Closing an energy window from both sides: 5 electrons in 8 orbitals of the radical [BH]C=C=O with its C3–O bond stretched to 1.35 Å

The radical C₂H₂BO (SMILES [BH]C=C=O, with its heavy atoms numbered from the left), with its C3–O bond stretched from 1.16 to 1.35 Å. It lies in the xy plane. Bond lengths in Å: C2–C3 1.30; C2–H6 1.09. We keep 5 electrons in 8 delocalized ROHF/cc-pVDZ orbitals of the doublet, named by their main parts, and freeze the other 22. Filled in the mean field: 1 = σ(C2–H6), 2 = πz(C2–C3). Half filled: 3 = sp(B). Empty: 4 = pz(B) + πz*(C2–C3), 5 = π*(C3–O), 6 = pz(B) − πz*(C2–C3), 7 = σ*(C3–O), 8 = σ*(C2–H6).

H = Σ h_pq E_pq + ½ Σ (pq|rs)(E_pq E_rs − δ_qr E_ps), where E_pq = a_p†a_q + b_p†b_q, and a and b annihilate up and down electrons. Our bounds are for this finite model, defined by these rounded integrals, with h_pq = h_qp, (pq|rs) = (qp|rs) = (rs|pq) and all others zero. Repulsion integrals under 15 were replaced by their mean field. All energies are in millihartree.
h11 = −2409, h22 = −1946, h33 = −1330, h44 = −1343, h55 = −1379, h66 = −1432, h77 = −762, h88 = −1440, h13 = −9, h15 = −30, h17 = 31, h18 = −215, h24 = −22, h26 = 239, h35 = −32, h37 = −2, h38 = 47, h46 = 75, h58 = 103, h78 = 138
(11|11) = 665, (11|22) = 400, (11|33) = 234, (11|44) = 264, (11|55) = 313, (11|66) = 370, (11|77) = 253, (11|88) = 591, (22|22) = 453, (22|33) = 248, (22|44) = 317, (22|55) = 365, (22|66) = 408, (22|77) = 328, (22|88) = 398, (33|33) = 500, (33|44) = 340, (33|55) = 190, (33|66) = 291, (33|77) = 164, (33|88) = 234, (44|44) = 363, (44|55) = 296, (44|66) = 341, (44|77) = 290, (44|88) = 268, (55|55) = 512, (55|66) = 350, (55|77) = 507, (55|88) = 328, (66|66) = 406, (66|77) = 335, (66|88) = 375, (77|77) = 674, (77|88) = 285, (88|88) = 577
(12|12) = 21, (15|15) = 33, (16|16) = 19, (18|18) = 132, (24|24) = 59, (26|26) = 90, (34|34) = 25, (46|46) = 110, (47|47) = 15, (57|57) = 40, (58|58) = 41, (67|67) = 19, (68|68) = 16, (78|78) = 44
(11|13) = 37, (11|15) = 65, (11|18) = 32, (11|26) = −103, (11|35) = 16, (11|38) = −24, (11|46) = −34, (11|58) = −66, (11|78) = −84, (22|15) = −18, (22|17) = −16, (22|18) = 77, (22|24) = −31, (22|26) = −52, (22|46) = −67, (33|13) = −28, (33|18) = 28, (33|24) = 53, (33|38) = 27, (33|46) = 97, (44|15) = −17, (44|18) = 32, (44|26) = 19, (44|46) = 25, (44|58) = 17, (55|15) = −42, (55|24) = −85, (55|26) = 41, (55|46) = −119, (55|58) = 58, (55|78) = 44, (66|15) = −16, (66|17) = −15, (66|18) = 74, (66|24) = −15, (66|26) = −37, (66|46) = −35, (66|58) = 15, (77|15) = −43, (77|24) = −93, (77|26) = 58, (77|35) = −15, (77|46) = −138, (77|57) = −21, (77|58) = 69, (77|78) = 93, (88|13) = 31, (88|15) = 49, (88|18) = 33, (88|26) = −94, (88|38) = −21, (88|46) = −42, (88|58) = −54, (88|78) = −70
(12|16) = −18, (12|68) = −15, (13|46) = −15, (15|18) = −30, (15|24) = 18, (15|26) = −19, (15|46) = 18, (15|58) = −33, (15|78) = −25, (17|18) = −29, (18|26) = −44, (18|58) = 28, (24|26) = −38, (24|46) = 69, (24|58) = −23, (24|78) = −22, (26|46) = −15, (26|58) = 27, (26|78) = 37, (34|36) = 18, (46|58) = −25, (46|78) = −23, (47|67) = −16, (58|78) = 34

We want a narrow window on the energy E of the lowest doublet. Is the lower bound or the trial state more at fault? The variational 2-RDM (two-electron reduced density matrix) lower bound, or bootstrap, is a semidefinite program. Its unknowns are the one- and two-body moments (expectation values), and it minimizes ⟨H⟩ under conditions that the true state meets. The moments that it finds, the minimizer, need not be those of any state. They can be taken real, and averaged over spin rotations and the changes of orbitals' signs that leave H unchanged. For an open shell, averaging over rotations makes the program smaller but the bound weaker. We start with the sum rules ⟨N⟩ = 5, ⟨E_pq N⟩ = 5⟨E_pq⟩ and ⟨S²⟩ = ¾, and with ⟨O†O⟩ ≥ 0 for every O that removes two electrons (the P condition), adds two (Q) or moves one (G). At each step we try further conditions, going on to larger ones, up to a limit, if none gains much. We shortlist them by their results, and from that list keep the cheapest that gains at least half as much as the best. We then try some larger trial states, and take the smallest that would gain more than that condition did. As if full CI were out of reach, we allow at most 856 coefficients.

For orbital 1, say, α1 = a1†a1, β1 = b1†b1, α1′ = 1 − α1, n1 = E11, m1 = 2 − n1, q1 = n1 − 1, S1 is its spin, and z1, s1 and d1 project on zero, single and double occupation. A configuration lists the number of electrons in each orbital. The upper bound comes from a cheap configuration-interaction (CI) trial state, here CI in the configurations 22100000, 02100002, 20100200, 11100101, 20120000, 20110100 and 11111000, at −6430.421. Its main configurations, with their weights rounded down, are 22100000 97.3%, 20100200 0.72%, 20120000 0.57%, 20110100 0.56%, 02100002 0.43%, 11100101 0.21%. We start from the minimizer's likeliest configuration, and add others, now and later, in order of their gains in perturbation theory. Numbers are computed in floating point unless they are called proved. Proved bounds are rounded outwards. Unproved energies and gains can be off by 1 in their last digit, as we round them so that they add up. Working uses the printed numbers, an expectation value given without working uses the unrounded moments, and a 0 may be a small number rounded.

Step 1. P, Q and G give −6439.807, which leaves a gap of 9.386. We show a few of the moments, rounded, in units of 10⁻⁴. We mostly pick ones that differ a lot from the trial state's, or that a test below depends on.
moment | meaning | trial state | minimizer
q3 | excess electrons in sp(B) | 0 | −152
s3 | sp(B) singly occupied | 10000 | 9846
z1 | σ(C2–H6) empty | 44 | 88
z2 | πz(C2–C3) empty | 187 | 239
S1·S3 | spin correlation of σ(C2–H6) and sp(B) | 0 | −67
S2·S3 | spin correlation of πz(C2–C3) and sp(B) | 0 | 71
E51E81 | electrons from σ(C2–H6) to π*(C3–O) and from σ(C2–H6) to σ*(C2–H6) | 0 | 498
Against the trial state, the minimizer changes the terms of H that move no electrons by +15.14. Among the others, it saves most on moving two electrons from σ(C2–H6) to π*(C3–O) and σ*(C2–H6) (−2.99), then a pair from πz(C2–C3) to orbital 4 (−2.87), then two electrons from σ(C2–H6) and πz(C2–C3) to π*(C3–O) and orbital 6 (−2.54).

Erdahl's T1 condition is ⟨O†O + OO†⟩ ≥ 0 for any sum O of products of three annihilators. The three-body terms cancel. T2 is like T1, but for products of a creator followed by two annihilators. The negative eigenvalues of the whole T1 matrix, over spin orbitals, add up to −912 in those units, with most weight on products of the orbitals 128 (16%), 138 (10%), 246 (6%) and 234 (6%). Those of T2 add up to −5472, led by 1†12 (4%), 1†13 (3%), 2†23 (3%) and 1†16 (3%).

To find the numbered tests, we scan thousands of simple inequalities at the minimizer, and pick a few that it breaks, favouring short ones with a large estimated gain.

(1) While σ(C2–H6) holds one electron, the other orbitals have spin 0 or 1, to make ½ in all. Then S1·S = ½(S² + S1² − (S − S1)²) is ¾ or −¼. So S1·S ≥ −¼ s1.
⟨S1·S⟩ = ⟨¾ s1 + S1·S2 + S1·S3 + S1·S4 + S1·S5 + S1·S6 + S1·S7 + S1·S8⟩ = ¾(23) + (−4) + (−67) + (−7) + (−15) + 6 + 0 + (−19) ≈ −89
⟨¼ s1 + S1·S⟩ = ¼(23) + (−89) ≈ −83, which is impossible. The trial state gives 7.4.

(2) The spin of sp(B) can couple to πz(C2–C3) only while that holds one electron, and S2·S3 is −¾ in a singlet and ¼ in a triplet. So S2·S3 ≤ ¼ s2.
⟨¼ s2 − S2·S3⟩ = ¼(56) − 71 = −57, which is impossible. The trial state gives 7.5.

Braces limit O to some orbitals. Three sets in braces give the orbitals for each of O's three factors. Doublet or quartet limits O to that spin. We can ask that a few orbitals have a positive reduced density matrix, with only the electron numbers and spins that the other orbitals can complete. Its higher moments are new unknowns, shared with any other condition on those orbitals.
A condition's cost is its number of Lagrange multipliers: one for an equation or inequality, and r(r + 1)/2 for each spin block with r rows, which makes 6304 for P, Q and G. Its least eigenvalue is that of its matrix at the current minimizer, in the moments' units, with a row for each distinct product of operators. Its gain is the rise in the bound when we add it and solve again. A density matrix has a row for each allowed state. Higher moments are chosen to make the least eigenvalue as large as possible, even where kept conditions share them.
To search for good orbitals for a type of condition, we estimate the gains of many choices, solve with up to three of the most promising, and list the best. Other candidates may just take the orbitals of a numbered test. In all we solve with 11 conditions, and list 7.
condition | cost | least eigenvalue | gain
(1) for every choice of orbitals | 8 | – | 0.236
density matrix of {2,3} | 15 | −28 | 0.083
T2 on {1,3} | 39 | −33 | 0.086
(2) for every choice of orbitals | 56 | – | 0.087
quartet T1 on {1,2,3,4,5,6,8} | 630 | −21 | 0.309
T2 on {1,3,5,8}†{1}{2,4,6,8} | 664 | −34 | 0.819
quartet T2 on {1,3,5,8}†{1,4,6,8}{2,4,6,8} | 820 | −37 | 0.774
We keep T2 on {1,3,5,8}†{1}{2,4,6,8}, and the gap falls to 8.567.

We can also lower the upper bound. The trial state has 16 coefficients, one for each spin-adapted configuration, and we try some with more.
trial state | coefficients | fall in energy
the same CI with 02101001 and 02100011 added | 20 | 2.365
the same CI with 02101001, 02100011, 11101100, 02102000, 21100100, 21110000, 02100200 and 00100202 added | 32 | 4.595
multireference CISD (up to two electrons moved from 22100000, 20100200 or 20120000) | 433 | 5.226
CISDT (up to three electrons moved from 22100000) | 608 | 5.085
We move to the same CI with 02101001 and 02100011 added, at −6432.786, and the gap falls to 6.202.

Step 2.
moment | meaning | trial state | minimizer
s3 | sp(B) singly occupied | 10000 | 9890
m2n4 | holes in πz(C2–C3) times electrons in orbital 4 | 347 | 550
m2n6 | holes in πz(C2–C3) times electrons in orbital 6 | 423 | 528
S2·S3 | spin correlation of πz(C2–C3) and sp(B) | 0 | 79
E42² | a pair from πz(C2–C3) to orbital 4 | −1484 | −1939

The negative eigenvalues of T1 add up to −670, led by 128 (18%), 246 (9%), 234 (9%) and 236 (8%). Those of T2 add up to −3720, led by 2†23 (5%), 4†18 (3%), 4†26 (3%) and 3†26 (3%).

(3) X = n4 + n6 + n7 − m2, the electrons in orbitals 2, 4, 6 and 7 less 2, takes integer values, so X² ≥ X.
⟨X⟩ = ⟨n4 + n6 + n7 − m2⟩ = 308 + 288 + 7 − 515 = 88
⟨X²⟩ = ⟨m2 + n4 + n6 + n7 + 2 z2 + 2 d4 + 2 d6 + 2 d7 − 2 m2n4 − 2 m2n6 − 2 m2n7 + 2 n4n6 + 2 n4n7 + 2 n6n7⟩ = 515 + 308 + 288 + 7 + 2(233) + 2(107) + 2(98) + 2(0) − 2(550) − 2(528) − 2(7) + 2(114) + 2(2) + 2(3) = 62
⟨½X(X − 1)⟩ = ½(62) − ½(88) = −13, which is impossible. The trial state gives 0.

(4) An odd number of electrons in orbitals 2, 4 and 6 leaves a net spin. With Y = m2 − n4 − n6 + 1 and T = S2 + S4 + S6, Y + 2Tz is odd, so its square is at least 1, and averaging over rotations gives 3Y² + 4T² ≥ 3.
⟨Y²⟩ = ⟨1 + 3 m2 − n4 − n6 + 2 z2 + 2 d4 + 2 d6 − 2 m2n4 − 2 m2n6 + 2 n4n6⟩ = 10000 + 3(515) − 308 − 288 + 2(233) + 2(107) + 2(98) − 2(550) − 2(528) + 2(114) = 9897
⟨T²⟩ = ⟨¾ s2 + ¾ s4 + ¾ s6 + 2 S2·S4 + 2 S2·S6 + 2 S4·S6⟩ = ¾(49) + ¾(93) + ¾(93) + 2(−18) + 2(−33) + 2(−28) = 18.25
⟨3Y² + 4T² − 3⟩ = 3(9897) + 4(18.25) − 30000 = −236, which is impossible. The trial state gives 0.9.

We solve with 12 conditions, and list 8.
condition | cost | least eigenvalue | gain
(3) alone | 1 | – | 0.023
T1 on {2,4}{4,6}{2,3,4} | 101 | −54 | 0.266
density matrix of {2,4,6} | 104 | −1.7 | 0.325
quartet T2 on {1,2,4,8}†{2,6,8}{4,6,8} | 300 | −14 | 0.173
quartet T1 on {1,2,3,4,5,6,8} | 630 | −20 | 0.198
quartet T2 on {1,3,5,8}†{1,4,6,8}{2,4,6,8} | 820 | −14 | 0.249
density matrix of {2,3,4,6} | 847 | −2.4 | 0.970
density matrix of {2,4,6,7} | 847 | −0.49 | 0.341
We keep the density matrix of {2,3,4,6}, and the gap falls to 5.232.

trial state | coefficients | fall in energy
the same CI with 11101100 and 02102000 added | 26 | 1.450
CISD (up to two electrons moved from 22100000) | 208 | 2.201
multireference CISD (up to two electrons moved from 22100000, 20100200 or 20120000) | 433 | 2.861
CI with at most three singly occupied orbitals | 728 | −2.492
We move to the same CI with 11101100 and 02102000 added, at −6434.236, and the gap falls to 3.782.

Step 3.
moment | meaning | trial state | minimizer
m2 | holes in πz(C2–C3) | 398 | 501
m1m2 | holes in σ(C2–H6) times holes in πz(C2–C3) | 34 | 182
m2n4 | holes in πz(C2–C3) times electrons in orbital 4 | 343 | 454
m2n8 | holes in πz(C2–C3) times electrons in σ*(C2–H6) | 22 | 128
E81E62 | electrons from σ(C2–H6) to σ*(C2–H6) and from πz(C2–C3) to orbital 6 | 917 | 1102
Against the trial state, the minimizer changes the terms of H that move no electrons by +8.95. Among the others, it saves most on moving two electrons from σ(C2–H6) and πz(C2–C3) to orbital 6 and σ*(C2–H6) (−1.63), then an electron from πz(C2–C3) to orbital 6 (−1.19), then a pair from σ(C2–H6) to σ*(C2–H6) (−1.00).

The negative eigenvalues of T1 add up to −389, led by 128 (12%), 168 (7%), 138 (7%) and 248 (6%). Those of T2 add up to −2616, led by 2†18 (4%), 1†12 (3%), 8†15 (3%) and 6†18 (2%).

(5) This tests the amplitude for moving an electron from orbital 4 to orbital 6 with the T2 operators u = a1†a2a4, v = a1†a2a6 and w = a8†a4a6, writing (u,v) for ⟨u†v + vu†⟩.
(u,u) = ⟨α1′α2α4 + α1α2′α4′⟩ = ⟨½ m2 − ¼ m1m2 + ¼ m1n4 − ¼ m2n4 − ⅓ S1·S2 − ⅓ S1·S4 + ⅓ S2·S4⟩ = ½(501) − ¼(182) + ¼(58) − ¼(454) − ⅓(−4) − ⅓(0) + ⅓(−18) ≈ 101
(v,v) = ⟨α1′α2α6 + α1α2′α6′⟩ = ⟨½ m2 − ¼ m1m2 + ¼ m1n6 − ¼ m2n6 − ⅓ S1·S2 − ⅓ S1·S6 + ⅓ S2·S6⟩ = ½(501) − ¼(182) + ¼(88) − ¼(499) − ⅓(−4) − ⅓(4) + ⅓(−32) ≈ 92
(w,w) = ⟨α4α6α8′ + α4′α6′α8⟩ = ⟨½ n8 + ¼ n4n6 − ¼ n4n8 − ¼ n6n8 + ⅓ S4·S6 − ⅓ S4·S8 − ⅓ S6·S8⟩ = ½(156) + ¼(83) − ¼(39) − ¼(61) + ⅓(−48) − ⅓(0) − ⅓(0) ≈ 58
(u,v) = ⟨a6†a4α1′ − a6†a4α2′⟩ = ⟨⅙ E64m1 − ⅙ E64m2 + ⅙ E61E14 − ⅙ E62E24⟩ = ⅙(−31) − ⅙(−403) + ⅙(−14) − ⅙(−218) = 96
(u,w) = ⟨−a2†a8†a6a1⟩ = ⟨−⅙ E21E86 + ⅙ E81E26⟩ = −⅙(118) + ⅙(−148) ≈ −44
(v,w) = ⟨a2†a8†a4a1⟩ = ⟨⅙ E21E84 − ⅙ E81E24⟩ = ⅙(−41) − ⅙(17) ≈ −9.7
For O = 2u − 2v + w, (O,O) = 4(101) + 4(92) + 58 − 8(96) + 4(−44) − 4(−9.7) ≈ −75, which is impossible. The trial state gives 47. Mixing in 75/122 ≈ 61% of the trial state would repair it, so alone it can close at most that much of the gap.

(6) An odd number of electrons in orbitals 2, 4, 6 and 8 leaves a net spin. With Y = m2 − n4 − n6 − n8 + 1 and T = S2 + S4 + S6 − S8, Y + 2Tz is odd, so 3Y² + 4T² ≥ 3.
⟨Y²⟩ = ⟨1 + 3 m2 − n4 − n6 − n8 + 2 z2 + 2 d4 + 2 d6 + 2 d8 − 2 m2n4 − 2 m2n6 − 2 m2n8 + 2 n4n6 + 2 n4n8 + 2 n6n8⟩ = 10000 + 3(501) − 245 − 273 − 156 + 2(218) + 2(71) + 2(80) + 2(52) − 2(454) − 2(499) − 2(128) + 2(83) + 2(39) + 2(61) = 9875
⟨T²⟩ = ⟨¾ s2 + ¾ s4 + ¾ s6 + ¾ s8 + 2 S2·S4 + 2 S2·S6 − 2 S2·S8 + 2 S4·S6 − 2 S4·S8 − 2 S6·S8⟩ = ¾(65) + ¾(103) + ¾(112) + ¾(53) + 2(−18) + 2(−32) − 2(5) + 2(−48) − 2(0) − 2(0) ≈ 44
⟨3Y² + 4T² − 3⟩ = 3(9875) + 4(44) − 30000 = −199, which is impossible. The trial state gives 1.5.

T2′ extends T2 by letting each of its two squares add its own single annihilators, on any of the same orbitals, to O.
We solve with 24 conditions, and list 9. From a long list like this one we also drop some at random, but never the best of all.
condition | cost | least eigenvalue | gain
(6) alone | 1 | – | 0.035
(5) alone | 1 | – | 0.043
T2 on {1,8}†{2,4}{4,6} | 126 | −12 | 0.074
density matrix of {2,4,6,7} | 847 | −0.02 | 0.007
density matrix of {2,4,6,8} | 847 | −0.22 | 0.143
density matrix of {1,3,5,8} | 847 | −0.56 | 0.479
T1 on {1,2,6,8}{1,2,4,5,6,7}{2,4,5,6,7,8} | 6055 | −19 | 0.386
T1 on {1,2,3,5,6,7,8} | 6958 | −20 | 0.440
T2′ on {1,2,4,5,6,7,8}†{1,8}{1,2,5,6} | 8365 | −17 | 0.575
The last addition has cut the gain of the density matrix of {2,4,6,7} from 0.341 to 0.007. We keep the density matrix of {1,3,5,8}, and the gap falls to 3.303.

trial state | coefficients | fall in energy
the same CI with 21110000 and 21100100 added | 30 | 0.451
the same CI with 21110000, 21100100, 02100200, 00100202, 10111100, 10120001, 00120002 and 01102100 added | 42 | 1.160
CI with at most one singly occupied orbital | 168 | −12.829
multireference CISD (up to two electrons moved from 22100000 or 20100200) | 336 | 1.150
We move to the same CI with 21110000, 21100100, 02100200, 00100202, 10111100, 10120001, 00120002 and 01102100 added, at −6435.396, and the gap falls to 2.143.

Step 4.
moment | meaning | trial state | minimizer
s3 | sp(B) singly occupied | 10000 | 9967
m1m2 | holes in σ(C2–H6) times holes in πz(C2–C3) | 44 | 159
m2n8 | holes in πz(C2–C3) times electrons in σ*(C2–H6) | 27 | 112
E51E42 | electrons from σ(C2–H6) to π*(C3–O) and from πz(C2–C3) to orbital 4 | −543 | −739
E61E82 | electrons from σ(C2–H6) to orbital 6 and from πz(C2–C3) to σ*(C2–H6) | −421 | −271

The negative eigenvalues of T1 add up to −348, led by 128 (19%), 168 (7%), 125 (7%) and 126 (6%). Those of T2 add up to −2488, led by 1†12 (3%), 2†18 (3%), 4†18 (3%) and 6†18 (3%).

We solve with 6 conditions, and list 5.
condition | cost | least eigenvalue | gain
density matrix of {1,3,4,6} | 847 | −0.43 | 0.382
quartet T1 | 1596 | −11 | 0.059
T1 on {1,2,8}{1,2,4,5,8}{1,2,3,5,6,8} | 3409 | −19 | 0.201
quartet T2 on {1,3,5,8}†{1,3,4,5,6,8}{2,3,4,5,6,8} | 3570 | −14 | 0.317
T2′ on {1,2,4,5,6,7,8}†{1,8}{1,2,5,6} | 8365 | −18 | 0.381
We keep the density matrix of {1,3,4,6}, and the gap falls to 1.761.

trial state | coefficients | fall in energy
the same CI with 00110102 and 10101200 added | 46 | 0.141
the same CI with 00110102, 10101200, 12101000 and 10121000 added | 50 | 0.198
the same CI with 00110102, 10101200, 12101000, 10121000, 01100102, 01110002, 10110101 and 01112000 added | 61 | 0.283
CISDT (up to three electrons moved from 22100000) | 608 | 0.110
The condition gained more, so the trial state stays.

Step 5.
moment | meaning | trial state | minimizer
s3 | sp(B) singly occupied | 10000 | 9971
m1m2 | holes in σ(C2–H6) times holes in πz(C2–C3) | 44 | 157
m2n8 | holes in πz(C2–C3) times electrons in σ*(C2–H6) | 27 | 112
E51E42 | electrons from σ(C2–H6) to π*(C3–O) and from πz(C2–C3) to orbital 4 | −543 | −735
E61E82 | electrons from σ(C2–H6) to orbital 6 and from πz(C2–C3) to σ*(C2–H6) | −421 | −232
Against the trial state, the minimizer changes the terms of H that move no electrons by +4.54. Among the others, it saves most on moving two electrons from σ(C2–H6) and πz(C2–C3) to orbital 6 and σ*(C2–H6) (−0.79), then two electrons from σ(C2–H6) and πz(C2–C3) to orbital 4 and π*(C3–O) (−0.69), then a pair from σ(C2–H6) to σ*(C2–H6) (−0.56).

The negative eigenvalues of T1 add up to −225, led by 128 (10%), 168 (9%), 226 (8%) and 118 (7%). Those of T2 add up to −1865, led by 2†18 (5%), 8†18 (3%), 6†18 (3%) and 1†12 (3%).

We solve with 6 conditions, and list 5.
condition | cost | least eigenvalue | gain
density matrix of {1,2,6,8} | 847 | −0.45 | 0.309
quartet T1 | 1596 | −2.0 | 0.004
T2′ on {1,2,4,5,6,7,8}†{1,8}{1,2,5,6} | 8365 | −21 | 0.435
T2 on {1,2,4,6,8} | 9150 | −23 | 0.205
all of T1 | 15792 | −19 | 0.376
We keep the density matrix of {1,2,6,8}, and the gap falls to 1.452.

trial state | coefficients | fall in energy
the same CI with 00110102 and 10101200 added | 46 | 0.141
the same CI with 00110102, 10101200, 12101000, 10121000, 01100102, 01110002, 10110101 and 01112000 added | 61 | 0.283
multireference CISD (up to two electrons moved from 22100000, 20100200 or 20120000) | 433 | 0.251
CISDT (up to three electrons moved from 22100000) | 608 | 0.110
The condition gained more, so the trial state stays.

Step 6. The unit is now 10⁻⁵.
moment | meaning | trial state | minimizer
d7 | σ*(C3–O) doubly occupied | 0 | 7
q3 | excess electrons in sp(B) | 0 | −296
s3 | sp(B) singly occupied | 100000 | 99688
E87m1 | an electron from σ*(C3–O) to σ*(C2–H6), times holes in σ(C2–H6) | −413 | −502
E51E42 | electrons from σ(C2–H6) to π*(C3–O) and from πz(C2–C3) to orbital 4 | −5428 | −7616

The negative eigenvalues of T1 add up to −2490, led by 138 (13%), 268 (7%), 248 (6%) and 133 (6%). Those of T2 add up to −14836, led by 1†26 (4%), 3†26 (4%), 1†24 (4%) and 2†12 (3%).

(7) This tests the amplitude for moving an electron from σ*(C3–O) to σ*(C2–H6) with the T2 operators u = b7†a1a7, v = b7†a1a8 and w = b8†a1a7.
(u,u) = ⟨α1α7β7′ + α1′α7′β7⟩ = ⟨½ n7 − d7 + ⅔ S1·S7⟩ = 25
(v,v) = ⟨α1β7′α8 + α1′β7α8′⟩ = ⟨½ n8 + ¼ m1n7 − ¼ m1n8 − ¼ n7n8 + ⅓ S1·S7 + ⅓ S1·S8 + ⅓ S7·S8⟩ = 8
(w,w) = ⟨α1α7β8′ + α1′α7′β8⟩ = ⟨½ n7 − ¼ m1n7 + ¼ m1n8 − ¼ n7n8 + ⅓ S1·S7 + ⅓ S1·S8 + ⅓ S7·S8⟩ = 549
(u,v) = ⟨a8†a7 − a8†a7α1′ − a8†a7β7⟩ = ⟨½ E87 − ½ n7E87 − ⅙ E87m1 − ⅙ E81E17⟩ = 4
(u,w) = ⟨b8†b7α1′ − b8†b7α7⟩ = ⟨−½ n7E87 + ⅓ E87m1 − ⅙ E81E17⟩ = −123
(v,w) = ⟨−a8†b8†b7a7⟩ = ⟨−½ E87²⟩ = −3
For O = 5u − v + w, (O,O) = 25(25) + 8 + 549 − 10(4) + 10(−123) − 2(−3) = −82, which is impossible. The trial state gives 65.

We solve with 7 conditions, and list 6.
condition | cost | least eigenvalue | gain
(7) for every choice of orbitals | 336 | – | 0.004
density matrix of {1,5,7,8} | 847 | −0.81 | 0.105
quartet T1 | 1596 | −45 | 0.003
T1 on {5,8}{1,6,7,8}{1,2,4,5,6,8} | 2106 | −72 | 0.074
quartet T2 on {1,5,6,8}†{1,2,4,5,6,8}{2,4,5,6,7,8} | 3570 | −60 | 0.112
T2′ on {1,2,4,5,6,7,8}†{1,8}{1,2,5,6} | 8365 | −71 | 0.241
We keep T2′ on {1,2,4,5,6,7,8}†{1,8}{1,2,5,6}, and the gap falls to 1.211.

trial state | coefficients | fall in energy
the same CI with 00110102, 10101200, 12101000 and 10121000 added | 50 | 0.198
the same CI with 00110102, 10101200, 12101000, 10121000, 01100102, 01110002, 10110101 and 01112000 added | 61 | 0.283
multireference CISD (up to two electrons moved from 22100000, 20100200 or 20120000) | 433 | 0.251
CISDT (up to three electrons moved from 22100000) | 608 | 0.110
We move to the same CI with 00110102, 10101200, 12101000, 10121000, 01100102, 01110002, 10110101 and 01112000 added, at −6435.679, and the gap falls to 0.928.

We stop here, at our limit of six steps.

These six additions cost 12417. Leaving out each addition in turn would lose 0.000, 0.559, 0.269, 0.407, 0.115 and 0.241. So T2 on {1,3,5,8}†{1}{2,4,6,8} could now be dropped. For comparison, with the last trial state, P, Q and G would leave 2.229 with all of T1 at a cost of 15792, or 0.304 with all of T2′ at a cost of 164856.

For the member of the multiplet with Sz = S, which S₊ annihilates, instead of the average over rotations, P, Q and G alone would cost 18200 and leave an energy gap of 2.579.

For the conditions that we kept, the Lagrange multipliers write H as a constant plus terms with nonnegative expectation values (a sum-of-squares certificate, too long to print). Rounding them and the trial state, checking in exact arithmetic and rounding the result outwards proves −6436.608 ≤ E ≤ −6435.678.
Evaluating the certificate in the trial state shows where the remaining gap is, rounded so as to add up: 0.097 in P, 0.106 in Q, 0.291 in G, 0.097 in the density matrix of {2,3,4,6}, 0.074 in the density matrix of {1,3,5,8}, 0.095 in the density matrix of {1,3,4,6}, 0.056 in the density matrix of {1,2,6,8} and 0.112 in T2′ on {1,2,4,5,6,7,8}†{1,8}{1,2,5,6}. The other condition has under 0.001. Full CI, which is affordable here, gives −6435.901, so 0.222 of the gap is the trial state's own error.